Particular solutions in a notched hexagon

The vertices are A(0, 0), B(5, 0), C(8, 6), D(4, 7), E(0, 5) and F(1, 2), anticlockwise. Enclose the lowest eigenvalues of the continuum −∇² with hard walls.

Bounds are rounded outwards (lower ones down, upper ones up), and the relative error ε is rounded up.

In polar coordinates about a corner, with θ = 0 on the next side and continuous across the polygon, write [ν] = J_ν(0.728r) sin νθ. If ν is a multiple of 180°/angle, this vanishes on both adjacent sides. The sum u of the terms below solves −∇²u = 0.728²u exactly, and is fitted to be small on the walls. Every fit starts from an accurate finite-element estimate of the level.

corner | angle | terms | r, θ at (3.5, 3.5) | value there
A | 63.43° | −1.31[2.838] | 4.950, 45.0° | −0.43875
B | 116.57° | 2.11[1.544] + 1.48[3.088] | 3.808, 49.8° | 1.21232
C | 77.47° | −2.17[2.323] | 5.148, 43.1° | −0.96966
D | 139.40° | 1.63[1.291] + 0.03[2.583] − 1.21[3.874] | 3.536, 55.3° | 0.87635
E | 98.13° | −1.42[1.834] + 0.73[3.669] | 3.808, 48.4° | −0.70067
F | 225° | 1.12[4/5] − 0.95[8/5] + 0.11[12/5] + 0.91[16/5] | 2.915, 147.5° | 1.02192

side | u at its midpoint, corner by corner | proved bound on its size along the side
AB | 0.1537 − 0.2707 + 0.0184 + 0.1029 = 0.0043 | 0.016
BC | −0.350 + 0.356 − 0.089 + 0.097 = 0.014 | 0.021
CD | 0.072 + 0.410 − 0.289 − 0.194 = −0.001 | 0.025
DE | 0.207 − 0.081 − 0.416 + 0.294 = 0.004 | 0.036
EF | 0.275 − 0.296 + 0.141 − 0.110 = 0.010 | 0.021
FA | −0.0376 + 0.5287 − 0.6620 + 0.1674 = −0.0035 | 0.0063

On the disc of radius 2.8 about (3.5, 3.5), the angular mean of u is 1.002 J₀(0.728r), whose square integrates to 1.002²π×2.8²(J₀² + J₁²), with J₀ = 0.202 and J₁ = 0.574 at the rim. So ‖u‖ ≥ 3.02. Then ε = (wall maximum)√area/‖u‖ ≤ 0.036√38.5/3.02 ≤ 0.074, and Moler–Payne puts a level between 0.728²/(1 ± ε), in [0.493, 0.573]. It is λ₁, since finite elements prove λ₂ ≥ 1.16. Longer sums, with the wavenumber refitted, give:

terms | relative error ε | lower | upper | time
16 | 0.036 | 0.513 | 0.552 | 0.2 s
24 | 0.0069 | 0.5284 | 0.5358 | 0.3 s
32 | 0.00044 | 0.53187 | 0.53235 | 0.4 s
40 | 8.3×10⁻⁵ | 0.532064 | 0.532153 | 0.5 s
48 | 1.4×10⁻⁵ | 0.532100 | 0.532116 | 0.5 s

With one corner left out and all 32 terms placed at the others, ε is 0.12 without F (ν = 4/5), 0.025 without D (ν = 1.291), 0.013 without B (ν = 1.544), 0.0023 without E (ν = 1.834), 0.0012 without C (ν = 2.323) and 0.00077 without A (ν = 2.838).

Higher levels are enclosed in the same way, and numbered by finite-element bounds on their neighbours.

level | the one before ≤ | the next ≥ | ε, 48 terms | enclosure
2 | 0.533 | 1.44 | 2.5×10⁻⁵ | 1.174781 to 1.174841
3 | 1.18 | 2.04 | 1.7×10⁻⁵ | 1.459019 to 1.459069
4 | 1.46 | 2.37 | 3.5×10⁻⁵ | 2.07810 to 2.07826